A one-dimensional cluster A₂BC with contact forces

The real line holds two bosons A of mass 1, one particle B of mass 1 and one particle C of mass 5. H = Σpᵢ²/2mᵢ + Σgᵢⱼδ(xᵢ − xⱼ) over six pairs (ħ = 1), where g(AA) = 1, g(AB) = −2, g(AC) = −2 and g(BC) = −2. Is A₂BC stable, and where is the bottom E of its spectrum?

Decimal bounds, including those on the margin of stability, are rounded outwards (lower ones down, upper ones up). Percentages come from the printed bounds.

A pair of reduced mass μ has the cusp exp(−κ|x|), with κ = −μg: κ(AA) = −1 × 1/2 = −1/2, κ(AB) = 2 × 1/2 = 1, κ(AC) = 2 × 5/6 = 5/3 and κ(BC) = 2 × 5/6 = 5/3. So AB is bound at −½ × 1 × 2 = −1, AC is bound at −½ × 5/3 × 2 = −5/3 and BC is bound at −½ × 5/3 × 2 = −5/3.

Hall–Post: the internal kinetic energy is the sum of the pairs' relative ones with weights (mᵢ + mⱼ)/8, and each weight divides that pair's energy. Dropping the AA repulsion leaves E ≥ −2 × 1/(1/4) − 2 × (5/3)/(3/4) − (5/3)/(3/4) = −44/3 ≥ −14.6667.

Barta: E is at least the least Hψ/ψ of any positive ψ. The product ψ of the six cusps cancels every δ, and decays in each gap at the rate a = Σκ of the pairs spanning it. With vᵢ = −∂ᵢ ln ψ/mᵢ, the six orderings up to reflection have
ordering | a | v | Hψ/ψ = −Σ½mv² | probability, rounded to sum to 1
AABC | 13/6, 16/3, 5 | −13/6, −19/6, 1/3, 1 | −169/72 − 361/72 − 1/18 − 5/2 = −119/12 | 0.1032
AACB | 13/6, 16/3, 11/3 | −13/6, −19/6, 1/3, 11/3 | −169/72 − 361/72 − 5/18 − 121/18 = −517/36 | 0.1408
ABAC | 13/6, 23/6, 5 | −13/6, −5/3, −7/6, 1 | −169/72 − 25/18 − 49/72 − 5/2 = −83/12 | 0.1437
ABCA | 13/6, 23/6, 13/6 | −13/6, −5/3, 1/3, 13/6 | −169/72 − 25/18 − 5/18 − 169/72 = −229/36 | 0.3315
ACAB | 13/6, 23/6, 11/3 | −13/6, −1/3, 1/6, 11/3 | −169/72 − 5/18 − 1/72 − 121/18 = −337/36 | 0.1959
BAAC | 11/3, 23/6, 5 | −11/3, −1/6, −7/6, 1 | −121/18 − 1/72 − 49/72 − 5/2 = −119/12 | 0.0849
The least value, in AACB, proves E ≥ −517/36 ≥ −14.3612. The probabilities go as 1/Πa, and averaging with their unrounded values gives E ≤ −8.8239.

The v need not be a gradient. Squaring ∂ᵢ + mᵢvᵢ proves E ≥ −max Σ½mv² whenever the separation speeds of two neighbours, before and after their exchange, add up to at least −2g: −2 for AA, 4 for AB, 4 for AC and 4 for BC. The optimum rounds to this, with v reversed and negated in mirror images.
ordering | v | Σ½mv²
AABC | −1.97, −2.97, −0.3, 1.05 | 9.15215
AACB | −1.62, −2.62, 0.26, 2.91 | 9.14745
ABAC | −2.77, −2.03, −0.7, 1.1 | 9.1669
ABCA | −2.87, −1.62, 0.38, 2.58 | 9.11985
ACAB | −2.22, −0.4, 0.72, 3.47 | 9.14385
BAAC | −3.46, −0.2, −1.2, 0.98 | 9.1268
In ABCA, for instance, AB has 1.25 + 2.75 = 4 with BACA, BC has 2 + 2 = 4 with ACBA and CA has 2.2 + 1.8 = 4 with ABAC. Hence E ≥ −9.1669.

For an upper bound, let the rate in a gap depend freely on the two groups that it separates: a = 2.4 for A–ABC, 3.4 for B–A₂C, 5.1 for C–A₂B, 5 for A₂–BC and 4.1 for AB–AC.
ordering | probability, rounded to sum to 1 | v | Σ½mv² | contacts Σga
AABC | 0.1111 | −2.4, −2.6, −0.1, 1.02 | 8.866 | 2.4 − 10 − 10.2 = −17.8
AACB | 0.1667 | −2.4, −2.6, 0.32, 3.4 | 12.30 | 2.4 − 10 − 6.8 = −14.4
ABAC | 0.1355 | −2.4, −1.7, −1, 1.02 | 7.426 | −4.8 − 8.2 − 10.2 = −23.2
ABCA | 0.2879 | −2.4, −1.7, 0.34, 2.4 | 7.494 | −4.8 − 8.2 − 4.8 = −17.8
ACAB | 0.2032 | −2.4, −0.34, 0.7, 3.4 | 9.194 | −4.8 − 8.2 − 6.8 = −19.8
BAAC | 0.0956 | −3.4, −0.7, −1, 1.02 | 9.126 | −6.8 + 4.1 − 10.2 = −12.9
The unrounded entries give E ≤ −8.9638, and sums of 3, 8 and 24 such functions, with identical particles told apart and then symmetrized, give −8.9835, −9.0225 and −9.0322 (0.89 s).

Against E ≤ −9.0322, relative gaps are 62% for Hall–Post, 59% for Barta and 1.2% for the unrounded v, whose bound is −9.1406 (10 ms). Dropping the AA repulsion lowers that to −10.217. Uncertified, the optimum's multipliers (and the trial state) give probability 0.253 (0.274) to ABCA, 0.209 (0.208) to ACAB and 0.208 (0.183) to AACB, the trial state's three likeliest orderings, while ⟨δ⟩ is 0.91 (1.00) for AA, 1.63 (1.59) for AB, 2.00 (2.01) for AC and 2.35 (2.33) for BC.

The same bound on the fragments gives thresholds of at least −5.7988 for A + ABC, at least −2.7071 for B + A₂C, −8/3 for AB + AC, at least −1.8019 for C + A₂B and −5/3 for A₂ + BC. So A₂BC is stable, by at least 3.2334, or about 36% of |E|.